LiH₃⁵⁺ as a rectangle: a lower bound from the local energy, built term by term

An electron moves around these fixed nuclei, with positions (x, y, z) in bohr:
  1: charge 3 at (0.09, 0.07, 0)
  2: charge 1 at (0.09, −0.93, 0)
  3: charge 1 at (−1.31, 0.07, 0)
  4: charge 1 at (−1.31, −0.93, 0)
E is the ground-state energy. In atomic units, without the constant repulsion between the nuclei, H = −∇²/2 + V, where V is the sum over the nuclei of −(charge)/(distance from the nucleus). Write Δ for ∇².
A variational calculation with many Gaussians gives E ≈ −6.845 (computed). The task is to prove a lower bound without a basis set.

Terms that are alike share a coefficient, and are written as sums:
  Σ is over all the nuclei
  Σ_A is over nucleus 1
  Σ_B is over nucleus 2
  Σ_C is over nucleus 3
  Σ_D is over nucleus 4
  Σ_K is over the pair (1, 2), 1.0 apart
  Σ_L is over the pair (3, 4), 1.0 apart
  Σ_M is over the pair (1, 3), 1.4 apart
  Σ_N is over the pair (2, 4), 1.4 apart
  Σ_O is over the pair (1, 4), 1.7 apart
  Σ_P is over the pair (2, 3), 1.7 apart
Inside a sum, a is the electron's distance from the first nucleus and b from the second. So |∇a| = 1 and Δa = 2/a, and c = ∇a·∇b is the cosine of the angle between the directions to the two nuclei. Also r² = x² + y² + z².

The local energy of φ = exp(−S) is
  W = Hφ/φ = V + ΔS/2 − |∇S|²/2.
For any state ψ, integration by parts gives ⟨ψ|H − W|ψ⟩ = ∫|∇ψ − ψ∇φ/φ|²/2 ≥ 0, so E ≥ inf W (Barta's inequality). Here S must be finite inside the region. It may have cusps, but no kink across a surface, which would add a delta function to W. W is concave in the coefficients of S, so optimizing them is a convex problem with one constraint for each configuration, and only a few constraints are active. Adding a multiple of f to S changes W at the rate Δf/2 − ∇S·∇f. It can raise the best bound by at most its coefficient times the sum of these rates, weighted by the active constraints' Lagrange multipliers. Limits are for ε → 0⁺. Where W diverges, the constraint is that its leading coefficient is not negative, and the rates are those of that coefficient. The rates use the printed coefficients. Multipliers and optimized values are only computed. The multipliers add up to 1, apart from those where W diverges, and negligible ones are left out. “Proved” means that W ≥ the bound was verified for all configurations by interval arithmetic on boxes, with 1/r as a coordinate far away, and with each pole bounded through its coefficient. Proved bounds are rounded down, and the gaps and their percentages come from the bounds and E as printed.

Start with S = α Σ_A(a) + β Σ_B(a) + γ Σ_C(a) + δ Σ_D(a), a product of orbitals on all the nuclei. W's poles at the nuclei must not be negative, so α ≥ 3, β ≥ 1, γ ≥ 1 and δ ≥ 1. But far away all the ∇a are parallel, so |∇S|² tends to at least 36, and the best bound is only −18. S needs each cusp only near its own nucleus.

Each new term comes from a scan of simple ones, with additive constants sized from the variational calculation. Every candidate in turn is added, with all the coefficients roughly optimized, and one is picked by how close its bound comes to the computed E, with a penalty for a long formula. The other candidates shown are sampled afterwards, favouring those that gain, but leaving out any that beat it or nearly tie. Pairs of the candidates shown are tried too, though some may be skipped. A pair is kept only if it looks clearly better than those tried that include the term picked and have no tiny coefficient. The search also tries dropping a term that it added earlier. These tries are reported only when they are adopted.

Round 1. About 450 candidates are tried for a term ηf, including these:
  f = ln(10 Σ_A(exp(−1.5a)) + Σ_B(exp(−1.5a)) + Σ_C(exp(−1.5a)) + Σ_D(exp(−1.5a))).
  f = Σ_P(a/(a + b)), Δf = Σ_P(2/(a(a + b)) − 2(2 + c)/(a + b)² − 2a/(b(a + b)²) + 4a(1 + c)/(a + b)³).
  f = Σ_N(ln(a² + b²)), Δf = Σ_N(12/(a² + b²) − 4a²/(a² + b²)² − 4b²/(a² + b²)² − 8abc/(a² + b²)²).
  f = ln(Σ_A(exp(−4a)) + Σ_B(exp(−4a)) + Σ_C(exp(−4a)) + 0.5 Σ_D(exp(−4a))).
  f = Σ_N((a − b)²/(a + b)²), Δf = Σ_N(4(a − b)/(a(a + b)²) − 4(a − b)/(b(a + b)²) + 4(1 − c)/(a + b)² − 4(a − b)²/(a(a + b)³) − 4(a − b)²/(b(a + b)³) + 12(1 + c)(a − b)²/(a + b)⁴).
  f = Σ_D(a²/(1 + a)), Δf = Σ_D(6/(1 + a) − 6a/(1 + a)² + 2a²/(1 + a)³).
With all the coefficients optimized again:
  f | best η | bound
  ln(10 Σ_A(exp(−1.5a)) + Σ_B(exp(−1.5a)) + Σ_C(exp(−1.5a)) + Σ_D(exp(−1.5a))) | −2.2 | −6.97
  Σ_P(a/(a + b)) | no gain (meaning under about 1% of what is left to gain)
  Σ_N(ln(a² + b²)) | no gain
  ln(Σ_A(exp(−4a)) + Σ_B(exp(−4a)) + Σ_C(exp(−4a)) + 0.5 Σ_D(exp(−4a))) | −0.27 | −7.36
  Σ_N((a − b)²/(a + b)²) | −0.62 | −13.15
  Σ_D(a²/(1 + a)) | −0.46 | −15.62
Keep ln(10 Σ_A(exp(−1.5a)) + Σ_B(exp(−1.5a)) + Σ_C(exp(−1.5a)) + Σ_D(exp(−1.5a))), so that S = α Σ_A(a) + β Σ_B(a) + γ Σ_C(a) + δ Σ_D(a) + η ln(10 Σ_A(exp(−1.5a)) + Σ_B(exp(−1.5a)) + Σ_C(exp(−1.5a)) + Σ_D(exp(−1.5a))).
With η = −2.23, δ = 0.07, γ = −0.01, β = 0.03 and α = −0.16, E ≥ −6.979 is proved, which leaves a gap of 0.13 to the computed E.
At the optimum, the active constraints are:
  (1) (−0.07, −0.3, 0.36), 0.54 from nucleus 1: multiplier 0.573
  (2) (0.13, 0.29, 0), 0.22 from nucleus 1: multiplier 0.42
  (3) (0.14, −0.98, 0), 0.071 from nucleus 2: multiplier 0.007

Round 2. About 450 candidates are tried for a term ζf, including these:
  f = Σ_M(1/(0.5 + ab)), Δf = Σ_M(−2a/(b(0.5 + ab)²) − 2b/(a(0.5 + ab)²) − 2c/(0.5 + ab)² + 2a²/(0.5 + ab)³ + 2b²/(0.5 + ab)³ + 4abc/(0.5 + ab)³).
  f = x/√(0.2 + r²), Δf = 3r²x/((0.2 + r²)²√(0.2 + r²)) − 5x/((0.2 + r²)√(0.2 + r²)).
  f = Σ_O((a − b)²), Δf = Σ_O(12 − 4a/b − 4b/a − 4c).
  f = Σ_O(a/(a + b)), Δf = Σ_O(2/(a(a + b)) − 2(2 + c)/(a + b)² − 2a/(b(a + b)²) + 4a(1 + c)/(a + b)³).
  f = ln(Σ(exp(−1.5a))), for which, with m for the sum, ∇m = Σ((−1.5 exp(−1.5a))∇a), Δm = Σ((2.25 − 3/a) exp(−1.5a)) and Δf = Δm/m − |∇m|²/m².
  f = Σ_K(ln(a + b)), Δf = Σ_K(2/(a(a + b)) + 2/(b(a + b)) − 2(1 + c)/(a + b)²).
  f = Σ_P(ln(a² + b²)), Δf = Σ_P(12/(a² + b²) − 4a²/(a² + b²)² − 4b²/(a² + b²)² − 8abc/(a² + b²)²).
With all the coefficients optimized again:
  f | rates at (1), (2), (3) | weighted sum | best ζ | bound
  Σ_M(1/(0.5 + ab)) | 1.8, 1.2, 1.3 | 1.5 | 0.012 | −6.958
  x/√(0.2 + r²) | 1.16, −1.99, −0.777 | −0.18 | −0.037 | −6.972
  Σ_O((a − b)²) | 7.00, −10.4, 2.98 | −0.34 | no gain
  Σ_O(a/(a + b)) | −0.59, 0.32, −0.39 | −0.21 | −0.24 | −6.939
  ln(Σ(exp(−1.5a))) | 0.28, −0.32, −11 | −0.051 | no gain
  Σ_K(ln(a + b)) | 0.11, −1.7, 7.2 | −0.60 | −0.096 | −6.925
  Σ_P(ln(a² + b²)) | 1.7, −2.1, −1.7 | 0.080 | no gain
Keep Σ_K(ln(a + b)), so that S = α Σ_A(a) + β Σ_B(a) + γ Σ_C(a) + δ Σ_D(a) + η ln(10 Σ_A(exp(−1.5a)) + Σ_B(exp(−1.5a)) + Σ_C(exp(−1.5a)) + Σ_D(exp(−1.5a))) + ζ Σ_K(ln(a + b)).
With ζ = −0.1, η = −2.16, δ = 0, γ = 0.054, β = 0.158 and α = −0.008, E ≥ −6.928 is proved, which leaves a gap of 0.083.
At the optimum, the active constraints are:
  (1) (0.14, 0.36, 0), 0.29 from nucleus 1: multiplier 0.37
  (2) (−0.23, −0.17, 0.56), 0.69 from nucleus 1: multiplier 0.37
  (3) (−0.01, −0.39, 0), 0.47 from nucleus 1: multiplier 0.23
  (4) (0.14, 0.08, 0), 0.051 from nucleus 1: multiplier 0.03
  (5) (0.09 + ε, −0.93, 0), on nucleus 2: εW → β − 0.437η + ζ − 1 (to three digits), multiplier 0.037

Round 3. About 450 candidates are tried for a term κf, including these:
  f = Σ_K(ab/(1 + a + b)), Δf = Σ_K(2a/(b(1 + a + b)) + 2b/(a(1 + a + b)) + 2c/(1 + a + b) − 2a(2 + c)/(1 + a + b)² − 2b(2 + c)/(1 + a + b)² + 4ab(1 + c)/(1 + a + b)³).
  f = Σ_C(√(0.5 + a²)), Δf = Σ_C(3/√(0.5 + a²) − a²/((0.5 + a²)√(0.5 + a²))).
  f = Σ_M(ln(a + b)), Δf = Σ_M(2/(a(a + b)) + 2/(b(a + b)) − 2(1 + c)/(a + b)²).
  f = Σ_A(ln(1 + a)), Δf = Σ_A(2/(a(1 + a)) − 1/(1 + a)²).
  f = ln(Σ_A(exp(−6a)) + 0.5 Σ_B(exp(−6a)) + Σ_C(exp(−6a)) + Σ_D(exp(−6a))).
With all the coefficients optimized again:
  f | rates at (1), (2), (3), (4), (5) | weighted sum | best κ | bound
  Σ_K(ab/(1 + a + b)) | −0.071, −0.52, 0.16, 7.7, 0.50 | 0.068 | 0.099 | −6.921
  Σ_C(√(0.5 + a²)) | −0.46, 0.54, 0.39, −2.1, 0 | 0.056 | 0.37 | −6.905
  Σ_M(ln(a + b)) | −0.67, −0.73, −0.30, 8.5, 0 | −0.33 | −0.10 | −6.902
  Σ_A(ln(1 + a)) | −0.18, −1.0, −0.44, 15, 0 | −0.088 | −0.047 | −6.924
  ln(Σ_A(exp(−6a)) + 0.5 Σ_B(exp(−6a)) + Σ_C(exp(−6a)) + Σ_D(exp(−6a))) | −0.89, 10, 8.2, −99, −6.0 | 2.1 | 0.0034 | −6.921
Keep Σ_M(ln(a + b)), so that S = α Σ_A(a) + β Σ_B(a) + γ Σ_C(a) + δ Σ_D(a) + η ln(10 Σ_A(exp(−1.5a)) + Σ_B(exp(−1.5a)) + Σ_C(exp(−1.5a)) + Σ_D(exp(−1.5a))) + ζ Σ_K(ln(a + b)) + κ Σ_M(ln(a + b)).
With κ = −0.1, ζ = −0.07, η = −2.23, δ = 0.04, γ = 0.08, β = 0.108 and α = −0.068, E ≥ −6.904 is proved, which leaves a gap of 0.059.
At the optimum, the active constraints are:
  (1) (0.02, −0.32, 0.59), 0.71 from nucleus 1: multiplier 0.46
  (2) (−0.18, 0.3, 0), 0.35 from nucleus 1: multiplier 0.19
  (3) (0.15, 0.35, 0), 0.29 from nucleus 1: multiplier 0.18
  (4) (0.07, −0.41, 0), 0.48 from nucleus 1: multiplier 0.15
  (5) (0.31, −1.19, 0), 0.34 from nucleus 2: multiplier 0.02
  (6) (0.09 + ε, 0.07, 0), on nucleus 1: εW → α − 1.44η + ζ + 0.714κ − 3 (to three digits), multiplier 0.78

Round 4. About 440 candidates are tried for a term νf, including these:
  f = Σ_O(1/(0.5 + ab)), Δf = Σ_O(−2a/(b(0.5 + ab)²) − 2b/(a(0.5 + ab)²) − 2c/(0.5 + ab)² + 2a²/(0.5 + ab)³ + 2b²/(0.5 + ab)³ + 4abc/(0.5 + ab)³).
  f = Σ_P(ln(0.5 + (a − b)²)), Δf = Σ_P(4(a − b)/(a(0.5 + (a − b)²)) − 4(a − b)/(b(0.5 + (a − b)²)) + 4(1 − c)/(0.5 + (a − b)²) + 8(a − b)²(c − 1)/(0.5 + (a − b)²)²).
  f = (x³ − 3xy²)/(0.5 + r²)³, Δf = −54x³/(0.5 + r²)⁴ + 162xy²/(0.5 + r²)⁴ + 48r²x³/(0.5 + r²)⁵ − 144r²xy²/(0.5 + r²)⁵.
  f = Σ_O(1/(a + b)), Δf = Σ_O(−2/(a(a + b)²) − 2/(b(a + b)²) + 4(1 + c)/(a + b)³).
  f = ln(Σ_A(exp(−3a)) + Σ_B(exp(−3a)) + Σ_C(exp(−3a)) + 0.03 Σ_D(exp(−3a))).
  f = ln(Σ_A(exp(−2.5a)) + 0.2 Σ_B(exp(−2.5a)) + Σ_C(exp(−2.5a)) + Σ_D(exp(−2.5a))).
With all the coefficients optimized again:
  f | rates at (1), (2), (3), (4), (5), (6) | weighted sum | best ν | bound
  Σ_O(1/(0.5 + ab)) | 1.5, 2.3, 3.4, 1.2, 1.0, −6.9 | −3.4 | −0.0029 | −6.896
  Σ_P(ln(0.5 + (a − b)²)) | −1.1, 2.0, 3.7, −6.7, −2.2, 0 | −0.51 | no gain
  (x³ − 3xy²)/(0.5 + r²)³ | 0.056, −9.0, 8.8, 4.0, 0.29, 0 | 0.51 | no gain
  Σ_O(1/(a + b)) | 0.41, 0.16, 0.71, −0.13, 0.50, −0.34 | 0.072 | 0.049 | −6.899
  ln(Σ_A(exp(−3a)) + Σ_B(exp(−3a)) + Σ_C(exp(−3a)) + 0.03 Σ_D(exp(−3a))) | 4.2, 1.3, −0.17, −0.95, 0.76, −2.8 | −0.16 | no gain
  ln(Σ_A(exp(−2.5a)) + 0.2 Σ_B(exp(−2.5a)) + Σ_C(exp(−2.5a)) + Σ_D(exp(−2.5a))) | 3.79, 0.863, −0.147, 0.927, 2.63, −2.36 | 0.23 | 0.073 | −6.887
Keep ln(Σ_A(exp(−2.5a)) + 0.2 Σ_B(exp(−2.5a)) + Σ_C(exp(−2.5a)) + Σ_D(exp(−2.5a))), so that S = α Σ_A(a) + β Σ_B(a) + γ Σ_C(a) + δ Σ_D(a) + η ln(10 Σ_A(exp(−1.5a)) + Σ_B(exp(−1.5a)) + Σ_C(exp(−1.5a)) + Σ_D(exp(−1.5a))) + ζ Σ_K(ln(a + b)) + κ Σ_M(ln(a + b)) + ν ln(Σ_A(exp(−2.5a)) + 0.2 Σ_B(exp(−2.5a)) + Σ_C(exp(−2.5a)) + Σ_D(exp(−2.5a))).
With ν = 0.07, κ = −0.1, ζ = −0.07, η = −2.52, δ = 0.04, γ = 0.078, β = 0.096 and α = −0.32, E ≥ −6.89 is proved, which leaves a gap of 0.045.
At the optimum, the active constraints are:
  (1) (−0.08, −0.25, 0.61), 0.71 from nucleus 1: multiplier 0.372
  (2) (0.33, 0.24, 0), 0.29 from nucleus 1: multiplier 0.28
  (3) (−0.48, 0.1, 0), 0.57 from nucleus 1: multiplier 0.2
  (4) (0.11, −0.33, 0), 0.40 from nucleus 1: multiplier 0.14
  (5) (0.38, −1.13, 0), 0.35 from nucleus 2: multiplier 0.008
  (6) (0.09 + ε, 0.07, 0), on nucleus 1: εW → α − 1.44η + ζ + 0.714κ − 2.36ν − 3 (to three digits), multiplier 0.72

Round 5. About 440 candidates are tried for a term τf, including these:
  f = Σ_L(ln(a² + b²)), Δf = Σ_L(12/(a² + b²) − 4a²/(a² + b²)² − 4b²/(a² + b²)² − 8abc/(a² + b²)²).
  f = ln(Σ_A(exp(−1.5a)) + Σ_B(exp(−1.5a)) + 2 Σ_C(exp(−1.5a)) + Σ_D(exp(−1.5a))).
  f = Σ_P(b/(1 + a)), Δf = Σ_P(2/(b(1 + a)) − 2b/(a(1 + a)²) − 2c/(1 + a)² + 2b/(1 + a)³).
  f = Σ_L(a/(1 + b)), Δf = Σ_L(2/(a(1 + b)) − 2a/(b(1 + b)²) − 2c/(1 + b)² + 2a/(1 + b)³).
  f = Σ_P(ab/(a + b)), Δf = Σ_P(2a/(b(a + b)) + 2b/(a(a + b)) + 2c/(a + b) − 2a(2 + c)/(a + b)² − 2b(2 + c)/(a + b)² + 4ab(1 + c)/(a + b)³).
  f = Σ_L(a/(0.5 + b)), Δf = Σ_L(2/(a(0.5 + b)) − 2a/(b(0.5 + b)²) − 2c/(0.5 + b)² + 2a/(0.5 + b)³).
With all the coefficients optimized again:
  f | rates at (1), (2), (3), (4), (5), (6) | weighted sum | best τ | bound
  Σ_L(ln(a² + b²)) | −0.191, −2.96, 4.34, 0.366, −2.16, 0 | 0.0021 | no gain
  ln(Σ_A(exp(−1.5a)) + Σ_B(exp(−1.5a)) + 2 Σ_C(exp(−1.5a)) + Σ_D(exp(−1.5a))) | 1.5, 1.1, −1.2, −1.0, 1.1, −0.97 | −0.20 | −0.052 | −6.880
  Σ_P(b/(1 + a)) | 0.094, −0.37, 2.1, −2.2, −1.5, 0 | 0.031 | no gain
  Σ_L(a/(1 + b)) | −0.228, −0.265, 1.26, −0.462, −0.523, 0 | 0.024 | 0.087 | −6.886
  Σ_P(ab/(a + b)) | −0.279, −1.05, 0.806, 1.76, −0.217, 0 | 0.0081 | no gain
  Σ_L(a/(0.5 + b)) | −0.29, −0.19, 1.5, −0.64, −0.51, 0 | 0.045 | 0.094 | −6.884
Keep ln(Σ_A(exp(−1.5a)) + Σ_B(exp(−1.5a)) + 2 Σ_C(exp(−1.5a)) + Σ_D(exp(−1.5a))), so that S = α Σ_A(a) + β Σ_B(a) + γ Σ_C(a) + δ Σ_D(a) + η ln(10 Σ_A(exp(−1.5a)) + Σ_B(exp(−1.5a)) + Σ_C(exp(−1.5a)) + Σ_D(exp(−1.5a))) + ζ Σ_K(ln(a + b)) + κ Σ_M(ln(a + b)) + ν ln(Σ_A(exp(−2.5a)) + 0.2 Σ_B(exp(−2.5a)) + Σ_C(exp(−2.5a)) + Σ_D(exp(−2.5a))) + τ ln(Σ_A(exp(−1.5a)) + Σ_B(exp(−1.5a)) + 2 Σ_C(exp(−1.5a)) + Σ_D(exp(−1.5a))).
With τ = −0.05, ν = 0.1, κ = −0.1, ζ = −0.075, η = −2.52, δ = 0.03, γ = 0.067, β = 0.093 and α = −0.293, E ≥ −6.882 is proved, which leaves a gap of 0.037.

In all, S = −0.293 Σ_A(a) + 0.093 Σ_B(a) + 0.067 Σ_C(a) + 0.03 Σ_D(a) − 2.52 ln(10 Σ_A(exp(−1.5a)) + Σ_B(exp(−1.5a)) + Σ_C(exp(−1.5a)) + Σ_D(exp(−1.5a))) − 0.075 Σ_K(ln(a + b)) − 0.1 Σ_M(ln(a + b)) + 0.1 ln(Σ_A(exp(−2.5a)) + 0.2 Σ_B(exp(−2.5a)) + Σ_C(exp(−2.5a)) + Σ_D(exp(−2.5a))) − 0.05 ln(Σ_A(exp(−1.5a)) + Σ_B(exp(−1.5a)) + 2 Σ_C(exp(−1.5a)) + Σ_D(exp(−1.5a)))
gives E ≥ −6.882. The gap is 0.54% of the binding energy, −E.